Quantum bond vibrations in the dianion of [4]radialene, C₈H₈²⁻

In a Su–Schrieffer–Heeger model without Coulomb terms, 10 π electrons in all, each of spin ½, move on 8 carbon atoms, bonded along 1–2–3–4, 2–7–8, 3–5–6, 5–7. The one-electron matrix h has −t on each of the 8 bonds, and each t is the coordinate of its own untruncated oscillator, with the potential (t − 1)²/κ and the quantum ω. In units of an unstrained bond's hopping, κ = 0.4 and ω = 0.05. Enclose the ground energy E, counted from the free oscillators' zero-point energy.

Bounds are rounded outwards (lower ones down, upper ones up), and both terms of a bond's energy are rounded so as to lower it. The tables' gaps come from the printed numbers.

At t = 1, det(x + h) = (x − 1)²(x + 1)²(x² − 2x − 1)(x² + 2x − 1). The occupied Hückel levels are −2.414, −1.000, −1.000, −0.414, 0.414, which give −8.828. A Lewis structure that doubles 1–2, 3–4, 5–6, at t = 1.4, gives E ≤ −3·2.4 = −7.2.

At any geometry the electrons' energy is at least −tr|X| + 2μ, with X = h − μ, and tr|X| ≤ tr(A + XA⁻¹X)/2 for every matrix A > 0. That is quadratic in the t's, so H lies above a set of softened harmonic oscillators. For μ = 0 and a diagonal A, each atom adds −A/2. A bond gains −ct², with c the mean of 1/A on its two atoms, and its ground energy is −c/(1 − κc) + (ω/2)(√(1 − κc) − 1).
A = 1.8, as in McClelland's bound, gives E ≥ −8·0.9 − 8(0.7143 + 0.003) = −12.9384. Better, take A = 1.3 on the four atoms with one bond and 2.2 on the four atoms with three bonds:
four bonds of type 1–3: c = 175/286, 1 − κc = 108/143, energy −0.8102 − 0.0033
four bonds of type 3–3: c = 5/11, 1 − κc = 9/11, energy −0.5556 − 0.0024
So E ≥ −(4·1.3 + 4·2.2)/2 − 4·0.8135 − 4·0.558 = −12.486.

From above, relaxing the bonds to t = 1 + κp, with p the bond order, moves the levels to −2.90, −1.27, −1.27, −0.56, 0.56, at an elastic cost of 1.030. From the unrounded levels, that determinant gives E ≤ −9.855, and mixing in states with one phonon and one electron–hole pair gives E ≤ −9.869 (20 ms). The unrounded levels' HOMO–LUMO gap goes from 0.586 to 0.713. The tables give upper minus lower bound relative to the upper bound's gain over Hückel, here 1.041. The choice A = |X|, with μ at the Fermi level, makes the inequality exact at one geometry. At the relaxed one its diagonal is 1.26, 1.92, 1.92, 1.26, 1.92, 1.26, 1.92, 1.26. The first two rows are worked above, and each later bound is a separate certificate with a full matrix A.
A | E ≥ | gap
a number | −12.9384 | 295%
by number of bonds | −12.486 | 251%
|X| with every t ≈ 1.22 | −9.966 | 9.3%
|X| at the relaxed geometry | −9.915 | 4.4%
optimized (60 ms) | −9.911 | 4.0%

At the relaxed geometry the comparison potential touches the true one and is convex, so for classical nuclei that geometry is the global minimum (to 10⁻⁶ in energy). The optimized A leaves frequencies of 0.66, 0.66, 0.66, 0.69, 0.70, 0.81, 0.81, 0.89 times ω. Against the determinant it loses 0.056, 2.0% of that in the potential's minimum and 98.0% in zero-point energy, while the phonon admixture gains 0.014. Uncertified:
bonds | Hückel p | relaxed t | mean t in the lower bound
1–2, 3–4, 5–6, 7–8 | 0.68 | 1.27 | 1.27
2–3, 2–7, 3–5, 5–7 | 0.43 | 1.17 | 1.17

one change | range of relaxed t | E ≥, relaxed A | E ≥, optimized A | E ≤ | gap
ω = 0.03 | as above | −9.891 | −9.889 | −9.863 | 2.5%
ω = 0.3 | as above | −10.208 | −10.156 | −9.921 | 22%
ω = 0.5 | as above | −10.443 | −10.332 | −9.952 | 34%
ω = 1 | as above | −11.029 | −10.726 | −10.009 | 61%
κ = 0.1 | 1.04 to 1.07 | −9.100 | −9.099 | −9.088 | 4.2%
κ = 0.2 | 1.08 to 1.14 | −9.371 | −9.370 | −9.348 | 4.2%
κ = 0.3 | 1.13 to 1.20 | −9.643 | −9.640 | −9.608 | 4.1%
κ = 1.2 | 1.49 to 1.83 | unstable | −12.134 | −11.953 | 5.8%
κ = 1.5 | 1.61 to 2.04 | unstable | −13.034 | −12.735 | 7.7%